Spin conditions in density-matrix bounds: CrF, (11e, 9o)

The bond length is set to 1.76 Å. H is the Coulomb Hamiltonian of 11 electrons in the 9 natural orbitals of a CASSCF/cc-pVDZ solution, averaged equally over ⁶A₁ and ⁴A₁, with 11 inner orbitals (7 a₁, 2 b₁, 2 b₂) kept full. This finite model is defined by its integrals in double precision, and its lower bounds say nothing about the continuum.

Orbitals (C2v labels; main atomic weights; outer means beyond the valence shells):
1 (b₁), 2 (b₂): F 2pπ
3 (a₁): σ on F; F 2p 82%, F 2s 9%
4 (b₁), 5 (b₂): Cr 3dπ
6 (a₁): Cr 4sσ
7 (a₁), 8 (a₂): Cr 3dδ
9 (a₁): partly outer σ

The determinant Φ with occupations |222111110⟩ and unpaired spins up lies at −1142.8407 hartree. E is H's lowest sextet eigenvalue, in millihartree (mEh) from there, and −E will be called the correlation energy. How much does each way of imposing the spin tighten the lower bound, and can the bounds order the sextet and the quartet of this H?

Energy bounds are rounded outwards (lower ones down, upper ones up). The gaps and percentages that follow come from the printed numbers, and are rounded up where marked ≤.

⟨H⟩ is linear in the one- and two-electron density matrices (the moments), so its minimum under conditions that every state obeys is a lower bound, here certified in interval arithmetic. The minimizing moments are called the optimum. With annihilators a, occupations n = a†a and their total N, ⟨B†B⟩ ≥ 0 for any linear combination B of monomials aa (D), a†a† (Q) or a†a (G). For aaa (T1) or a†aa (T2), the three-electron terms cancel in ⟨B†B + BB†⟩ ≥ 0. T2′ is ⟨B†B + CC†⟩ ≥ 0, where C is of type a†aa and B adds single annihilators to it.

Full CI (192 ⁶A₁ functions) gives a state Ψ with the leading weights |222111110⟩ 0.992, |220111112⟩ 0.0059, |121211111⟩ 0.00058, |211121111⟩ 0.00058, |221111111⟩ 0.00027 and occupations 1.999, 1.999, 1.986, 1.001, 1.001, 1.000, 1.000, 1.000, 0.014. Ψ proves E ≤ −19.215 and is numerically exact, so a lower bound's gap to that is its own slack. The lowest doublet (²A₁, led by |222111110⟩ 0.992, |220111112⟩ 0.0058) is at most 103.6, the lowest quartet (⁴A₁, led by |222111110⟩ 0.992, |220111112⟩ 0.0058) is at most 14.860 and the lowest octet (⁸B₁, led by |122111111⟩ 0.996, |112121111⟩ 0.0021) is at most 949.6.

With only ⟨X(N − 11)⟩ = 0, for X = 1 or a†a, every spin is admitted. ⟨X(S_z − 5/2)⟩ = 0 admits every S ≥ 5/2. ⟨S²⟩ = 35/4 on spin-averaged moments admits mixtures, such as 7/12 quartet and 5/12 octet (7/12×15/4 + 5/12×63/4 = 35/4). Those trial states give 7/12×14.860 + 5/12×949.6 ≈ 404.3, which is above E, so this mixture does no harm. One can also fix ⟨S²⟩ together with any S_z of the sextet. In the top component, S_z = 5/2, which is Ψ's and has 8 ↑ and 3 ↓ electrons, ⟨S₋S₊⟩ = 35/4 − 5/2×7/2 = 0, so ⟨XS₊⟩ = 0 as well.

Lower bounds on E, with gaps over the correlation energy (– was not run):
imposed | moments | DQG | DQG+T1 | DQG+T1+T2′ | seconds | ⟨S²⟩ at DQG
no spin | 498 | −21.33 (11%) | −20.276 (5.5%) | −19.248 (0.17%) | 0.5/1.2/7.6 | 8.75
S², averaged | 498 | −21.33 (11%) | −19.880 (3.5%) | −19.248 (0.17%) | 0.4/1/7.9 | 8.75
S_z = 5/2 alone | 1,279 | −19.252 (0.19%) | −19.238 (0.12%) | – | 3.4/6.3 | 8.75
S², S_z = 1/2 | 1,279 | −21.157 (10%) | −19.843 (3.3%) | – | 3.3/6.6 | 8.75
S², S_z = 3/2 | 1,279 | −20.703 (7.7%) | −19.697 (2.5%) | – | 3.6/9.8 | 8.75
S², S_z = 5/2, S₊ | 1,279 | −19.252 (0.19%) | −19.238 (0.12%) | −19.216 (≤ 0.0053%) | 4.7/9.5/55 | 8.75

The top component closes 98% of the averaged DQG gap.

Even in the top component, the DQG optimum violates T1, for example on orbitals 1 [F 2pπ], 3 [σ on F] and 4 [Cr 3dπ]. Take B₁ = a₄↓a₃↓a₃↑, B₂ = a₄↓a₁↓a₁↑ and B₃ = a₄↓a₄↑a₁↓ (braces are anticommutators).
rounded mean of | Ψ | DQG
{B₁†, B₁} = n₃↑n₃↓n₄↓ + (1−n₃↑)(1−n₃↓)(1−n₄↓) = 1 − n₃↑ − n₃↓ − n₄↓ + n₃↑n₃↓ + n₃↑n₄↓ + n₃↓n₄↓ | 0.006119 | 0.006142
{B₂†, B₂} = n₁↑n₁↓n₄↓ + (1−n₁↑)(1−n₁↓)(1−n₄↓) | 0.000090 | 0.000079
{B₃†, B₃} = n₁↓n₄↑n₄↓ + (1−n₁↓)(1−n₄↑)(1−n₄↓) | 0.000009 | 0.000001
{B₁†, B₂} = [n₄↓ + (1−n₄↓)]a†₃↑a†₃↓a₁↓a₁↑ = a†₃↑a†₃↓a₁↓a₁↑ | 0.000635 | 0.000632
{B₁†, B₃} = [n₄↓ + (1−n₄↓)]a†₃↑a†₃↓a₄↑a₁↓ = a†₃↑a†₃↓a₄↑a₁↓ | −0.000044 | −0.000057
{B₂†, B₃} = −[n₁↓n₄↓ − (1−n₁↓)(1−n₄↓)]a†₁↑a₄↑ = (1 − n₁↓ − n₄↓)a†₁↑a₄↑ | 0.000007 | 0.000007
For B = B₁ − 7B₂ + 11B₃, the last column gives ⟨B†B + BB†⟩ = 0.006142 + 49×0.000079 + 121×0.000001 − 14×0.000632 − 22×0.000057 − 154×0.000007 = −0.001046, against 0.000682 in Ψ. Alone, this 3×3 block gains next to nothing.

With averaged moments, the DQG optimum violates T1, for example on orbitals 3 [σ on F], 6 [Cr 4sσ] and 9 [partly outer σ]. For B = a₉↑a₆↑a₃↑, {B†, B} = n₃↑n₆↑n₉↑ + (1−n₃↑)(1−n₆↑)(1−n₉↑) = 1 − n₃↑ − n₆↑ − n₉↑ + n₃↑n₆↑ + n₃↑n₉↑ + n₆↑n₉↑ has the mean 0.0002 in the averaged Ψ, but −0.0017 in that optimum.

With averaged moments, the DQG optimum violates T2, for example on orbitals 6 [Cr 4sσ] and 9 [partly outer σ]. For B = a†₉↓a₉↑a₆↑, {B†, B} = n₆↑n₉↑(1−n₉↓) + (1−n₆↑)(1−n₉↑)n₉↓ = n₉↓ + n₆↑n₉↑ − n₆↑n₉↓ − n₉↑n₉↓ has the mean 0.001 in the averaged Ψ, but −0.002 in that optimum.

The quartet is bounded with averaged moments and ⟨S²⟩ = 15/4. With the top component's bounds and the two trial energies, that encloses its height above the sextet.
conditions | quartet ≥ | at least | at most
DQG | 10.96 | 10.96 − (−19.215) = 30.175 | 14.860 − (−19.252) = 34.112
DQG+T1 | 13.392 | 13.392 − (−19.215) = 32.607 | 14.860 − (−19.238) = 34.098
DQG+T1+T2′ | 14.772 | 14.772 − (−19.215) = 33.987 | 14.860 − (−19.216) = 34.076
DQG proves that the sextet is the lower of the two in these orbitals, and the last rung pins the splitting to a width of 0.089, or 0.26% of the trial energies' difference.